Testing second-order perturbation theory for a Coulomb-plus-cubic potential on the half-line

(a) A particle on the half-line x > 0, with ψ(0) = 0, has H = −d²/dx² + V with V = x³/40 − 2/x (ħ²/2m = 1). E₀ is its lowest energy. Let C be the energy through second order in P = x³/40. First order is too high and the second-order term is negative, which suggests E₀ ≥ C. Prove or refute this.
(b) As in (a), with V = x³/10 − 2/x and P = x³/10.

Bounds are rounded outwards (lower ones down, upper ones up), and in the proof C is rounded towards E₀. Gaps and percentages come from the rounded numbers as printed.

(a) Writing ψ = xf(x) makes f a radial function in 3 dimensions, with ∇²f = f″ + 2f′/x and weight x².

Without P the state is φ = e^(−x), at energy −1. Averaging over the normalized φ², ⟨xⁿ⁺¹⟩/⟨xⁿ⟩ = (n + 3)/2, so ⟨x²⟩ = 3, ⟨x³⟩ = 15/2, ⟨x⁴⟩ = 45/2, ⟨x⁵⟩ = 315/4, ⟨x⁶⟩ = 315 and ⟨x⁷⟩ = 2835/2. Then the first order is ⟨x³/40⟩ = 3/16. The correction gφ solves −∇²g + 2g′ = 3/16 − x³/40, and matching powers gives g = −x⁴/320 − x³/96 − x²/32. The second order is
  ⟨g(P − 3/16)⟩ = ⟨−x⁷/12800 − x⁶/3840 − x⁵/1280 + 3x⁴/5120 + x³/512 + 3x²/512⟩ = −567/5120 − 21/256 − 63/1024 + 27/2048 + 15/1024 + 9/512 = −2139/10240
so C = −1 + 3/16 − 2139/10240 < −1.021.

For real W(x), integrating ‖f′ + Wf‖² by parts gives H = A†A + U, with A = d/dx + W and U = V + div W − W², where div W = W′ + 2W/x (it is enough to treat f that vanish near x = 0). As A†A ≥ 0, E₀ ≥ inf U, and a number lies under U if the difference can be written with no negative term. With W = a, U = x³/40 − a² + (2a − 2)/x, and inf U is largest near a = 1.03. For W = 13/12,
  div W = 13/(6x) and W² = 169/144
  U = x³/40 − 169/144 + 1/(6x)
  x(U + 239/240) = x⁴/40 − 8x/45 + 1/6 = x(x − 4/3)²(x/40 + 1/15) + (2/15)(x − 10/9)² + 1/486 ≥ 0
so E₀ ≥ −239/240 > −0.996. That exceeds C, so the claim is true here.

Upper bound. The mean energy of any trial state is at least E₀. The state f = e^(−ax) has ⟨xⁿ⁺¹⟩/⟨xⁿ⟩ = (n + 3)/(2a), and kinetic energy a². So ⟨H⟩ = a² + 3/(16a³) − 2a, which has a minimum near a = 1.16, and a = 6/5 gives E₀ ≤ 36/25 + 125/1152 − 12/5 < −0.851.

A more flexible state does better. Take f = (1 + 3x/4)φ with φ = e^(−3x/2), so that f′/φ = −9x/8 − 3/4. Averaging over the normalized φ², ⟨xⁿ⁺¹⟩/⟨xⁿ⟩ = (n + 3)/3, so ⟨1/x⟩ = 3/2, ⟨x⟩ = 1, ⟨x²⟩ = 4/3, ⟨x³⟩ = 20/9, ⟨x⁴⟩ = 40/9 and ⟨x⁵⟩ = 280/27. Then
  norm = ⟨9x²/16 + 3x/2 + 1⟩ = 3/4 + 3/2 + 1 = 13/4
  kinetic = ⟨81x²/64 + 27x/16 + 9/16⟩ = 27/16 + 27/16 + 9/16 = 63/16
  potential = ⟨9x⁵/640 + 3x⁴/80 + x³/40 − 9x/8 − 3 − 2/x⟩ = 7/48 + 1/6 + 1/18 − 9/8 − 3 − 3 = −973/144
and E₀ ≤ (63/16 − 973/144)/(13/4) = −203/234 < −0.867.

So −0.996 ≤ E₀ ≤ −0.867, a gap of 10% of the kinetic energy (1.27). Numerically (uncertified) E₀ ≈ −0.8736. On the same scale the lower bound misses it by 9.6%, and the upper bounds −0.851 and −0.867 by 1.8% and 0.52%. C ≈ −1.0214 lies below the numerical E₀ by 12% of that scale.

(b) Without P the state is φ = e^(−x), at energy −1. Averaging over the normalized φ², ⟨xⁿ⁺¹⟩/⟨xⁿ⟩ = (n + 3)/2, so ⟨x²⟩ = 3, ⟨x³⟩ = 15/2, ⟨x⁴⟩ = 45/2, ⟨x⁵⟩ = 315/4, ⟨x⁶⟩ = 315 and ⟨x⁷⟩ = 2835/2. Then the first order is ⟨x³/10⟩ = 3/4. The correction gφ solves −∇²g + 2g′ = 3/4 − x³/10, and matching powers gives g = −x⁴/80 − x³/24 − x²/8. The second order is
  ⟨g(P − 3/4)⟩ = ⟨−x⁷/800 − x⁶/240 − x⁵/80 + 3x⁴/320 + x³/32 + 3x²/32⟩ = −567/320 − 21/16 − 63/64 + 27/128 + 15/64 + 9/32 = −2139/640
so C = −1 + 3/4 − 2139/640 = −2299/640 < −3.592.

With W = a, U = x³/10 − a² + (2a − 2)/x, and inf U is largest near a = 1.10. For W = 1,
  div W = 2/x and W² = 1
  U = x³/10 − 1
  U + 1 = x³/10 ≥ 0
so E₀ ≥ −1. That exceeds C, so the claim is true here.

Upper bound. The state f = e^(−ax) has ⟨xⁿ⁺¹⟩/⟨xⁿ⟩ = (n + 3)/(2a), and kinetic energy a². So ⟨H⟩ = a² + 3/(4a³) − 2a, which has a minimum near a = 1.34, and a = 4/3 gives E₀ ≤ 16/9 + 81/256 − 8/3 = −1319/2304 < −0.572.

A more flexible state does better. Take f = (1 + 2x)φ with φ = e^(−2x), so that f′/φ = −4x. Averaging over the normalized φ², ⟨xⁿ⁺¹⟩/⟨xⁿ⟩ = (n + 3)/4, so ⟨1/x⟩ = 2, ⟨x⟩ = 3/4, ⟨x²⟩ = 3/4, ⟨x³⟩ = 15/16, ⟨x⁴⟩ = 45/32 and ⟨x⁵⟩ = 315/128. Then
  norm = ⟨4x² + 4x + 1⟩ = 3 + 3 + 1 = 7
  kinetic = ⟨16x²⟩ = 12
  potential = ⟨2x⁵/5 + 2x⁴/5 + x³/10 − 8x − 8 − 2/x⟩ = 63/64 + 9/16 + 3/32 − 6 − 8 − 4 = −1047/64
and E₀ ≤ (12 − 1047/64)/7 = −279/448 < −0.622.

So −1.000 ≤ E₀ ≤ −0.622, a gap of 23% of the kinetic energy (1.63). Numerically (uncertified) E₀ ≈ −0.6468. On the same scale the lower bound misses it by 22%, and the upper bounds −0.572 and −0.622 by 4.6% and 1.5%. C ≈ −3.5922 lies below the numerical E₀ by 181% of that scale.